Magnetization steps of spins 1/2 on a polyhedron of 10 triangles and 6 quadrilaterals

All 13 sites have spin s = 1/2. H = Σ J Sᵢ·Sⱼ over 27 bonds:
J = 1 on the path 1–2–…–13, 1–4, 1–6, 2–4, 2–7, 2–13, 3–12, 4–6, 4–12, 5–12, 6–11, 7–9, 8–10, 8–13, 9–11, 10–13
Bound the lowest energy E(S) of each total spin. With M the total Sᶻ, which M are provably the ground state's in H − hM?

Bounds on E(S) are rounded outwards (lower ones down, upper ones up), and the largest ε is rounded up. Gaps, steps and percentages come from the printed numbers.

The polarized state has E(13/2) = 27×0.25 = 6.75. A magnon Σ uᵢS⁻ᵢ lowers this by ε if εuᵢ = Σⱼ J sⱼ(uᵢ − uⱼ). Here Σⱼ J sⱼ is 1.5 on {1,3,5}, 2.5 on {2,6,12}, 3 on {4} and 2 on {7…11,13}, which leads to ε(ε⁴ − (17/2)ε³ + 26ε² − (135/4)ε + 251/16)²(ε⁴ − 10ε³ + (137/4)ε² − 45ε + 65/4) = 0. The largest ε is the top root of ε⁴ − 10ε³ + (137/4)ε² − 45ε + 65/4, just under 3.9438. Magnons are bosons whose hard cores and SᶻSᶻ repulsion (J > 0) only raise the energy, so E(13/2 − k) ≥ 6.75 − 3.9438k, and ε is the saturation field.

For S = 5/2, split H − (101/49)M into solvable pieces, whose minima add up to a lower bound. S(A) sums the spins on the sites A, and a ⊗ b → c gives the sizes of two spins and of their sum. M′ is a piece's own M:
  (38/147) S₂·S(1,3) − (19/49)M′ is least at 1/2 ⊗ 1 → 1/2: (38/147)×(−1) − (19/49)×(1/2) = −19/42; likewise S₆·S(1,5) and S₁₂·S(3,5)
  (55/294) S₂·S(4,7,13) is least at 1/2 ⊗ 3/2 → 1: (55/294)×(−5/4) = −275/1176; likewise S₆·S(4,7,11) and S₁₂·S(4,11,13)
  (5/294) S₂·S(1,3,4,7,13) is least at 1/2 ⊗ 5/2 → 2: (5/294)×(−7/4) = −5/168; likewise S₆·S(1,4,5,7,11) and S₁₂·S(3,4,5,11,13)
  (10/49) S₄·S(1,3,5) − (20/49)M′ is least at 1/2 ⊗ 3/2 → 1: (10/49)×(−5/4) − (20/49)×1 = −65/98
  (39/196) S(1,2,4)² − (27/98)M′ is least at spin 1/2: (39/196)×(3/4) − (27/98)×(1/2) = 9/784; likewise S(1,4,6)², S(2,3,4)², S(3,4,12)², S(4,5,6)² and S(4,5,12)²
  (13/49) S(7,8,9)² − (39/49)M′ is least at spin 1/2: (13/49)×(3/4) − (39/49)×(1/2) = −39/196; likewise S(8,10,13)² and S(9,10,11)²
  (23/98) S(8,9,10)² is least at spin 1/2: (23/98)×(3/4) = 69/392
  (16/49) S(1,7)·S(2,6) − (16/49)M′ is least at 1 ⊗ 1 → 0: (16/49)×(−2) − (16/49)×0 = −32/49; likewise S(2,12)·S(3,13) and S(5,11)·S(6,12)
  (23/49) S(2,8)·S(7,13) − (23/49)M′ is least at 1 ⊗ 1 → 0: (23/49)×(−2) − (23/49)×0 = −46/49; likewise S(6,9)·S(7,11) and S(10,12)·S(11,13)
Bonds in several pieces get their full J: 39/98 + 16/49 + 38/147 + 5/294 = 1 on 1–2; 2×39/98 + 10/49 = 1 on 1–4; 2×39/98 + 55/294 + 5/294 = 1 on 2–4; 23/49 + 16/49 + 55/294 + 5/294 = 1 on 2–7; 26/49 + 23/49 = 1 on 7–8, 8–9 (and bonds equivalent by symmetry). The pieces' fields total 20/49 + 2×19/49 + 16/49 + 2×27/98 = 101/49 on 1, 3, 5; 23/49 + 19/49 + 2×16/49 + 2×27/98 = 101/49 on 2, 6, 12; 20/49 + 6×27/98 = 101/49 on 4; 39/49 + 2×23/49 + 16/49 = 101/49 on 7, 11, 13; 2×39/49 + 23/49 = 101/49 on 8, 9, 10. Subtract the squares' s(s+1) terms, 981/196. The sum is −3×19/42 − 3×275/1176 − 3×5/168 − 65/98 + 6×9/784 − 3×39/196 + 69/392 − 3×32/49 − 3×46/49 − 981/196 = −2537/196, so at M = S, E(S) ≥ −2537/196 + (101/49)S.

A moment bound minimizes ⟨H⟩ requiring only ⟨O†O⟩ ≥ 0 for spin polynomials O of a given degree, and that S² acts as S(S+1) in the moments used. From degree 2 it also uses two facts about a sector's lowest state: ⟨[H, Sᵢ·Sⱼ×Sₖ]⟩ = 0, and ⟨[O, [H, O]]⟩ ≥ 0 for O = Σ c Sᵢ·Sⱼ. At S = 5/2 the sizes are 20 (<0.1 s) and 414 (0.6 s) moments. Certified bounds on E(S), with the pieces retuned for each S:
S | multiplets | magnons ≥ | pieces ≥ | degree 1 ≥ | degree 2 ≥ | trial ≤
11/2 | 12 | 2.806 | 2.456 | −4.877 | 2.806 | 2.807
9/2 | 65 | −1.138 | −1.500 | −7.518 | −0.545 | −0.458
7/2 | 208 | −5.082 | −5.000 | −9.622 | −3.191 | −2.986
5/2 | 429 | −9.026 | −7.791 | −11.194 | −5.152 | −4.972
3/2 | 572 | −12.969 | −8.250 | −12.134 | −6.379 | −6.159
1/2 | 429 | −16.913 | −8.250 | −12.413 | −6.884 | −6.678

Relative to the spectrum's width, about 6.75 + 6.678 = 13.428, the worst gaps to the trial energies are 76% for magnons (at S = 1/2), 21% for pieces (at S = 5/2), 57% for degree 1 (at S = 11/2) and 1.6% for degree 2 (at S = 3/2).

M = S is lowest wherever its trial energy − hS is below the lower bound − hS′ of every other spin S′. That proves these steps below saturation:
  M = 1/2 between h = 0 and −6.379 + 6.678 = 0.299
  M = 3/2 between h = −6.159 + 6.884 = 0.725 and −5.152 + 6.159 = 1.007
  M = 5/2 between h = −4.972 + 6.379 = 1.407 and −3.191 + 4.972 = 1.781
  M = 7/2 between h = −2.986 + 5.152 = 2.166 and −0.545 + 2.986 = 2.441
  M = 9/2 between h = −0.458 + 3.191 = 2.733 and 2.806 + 0.458 = 3.264
  M = 11/2 between h = 2.807 + 0.545 = 3.352 and 6.75 − 2.807 = 3.943
The widest of these, at 11/13 of the full M, spans 15% of the saturation field.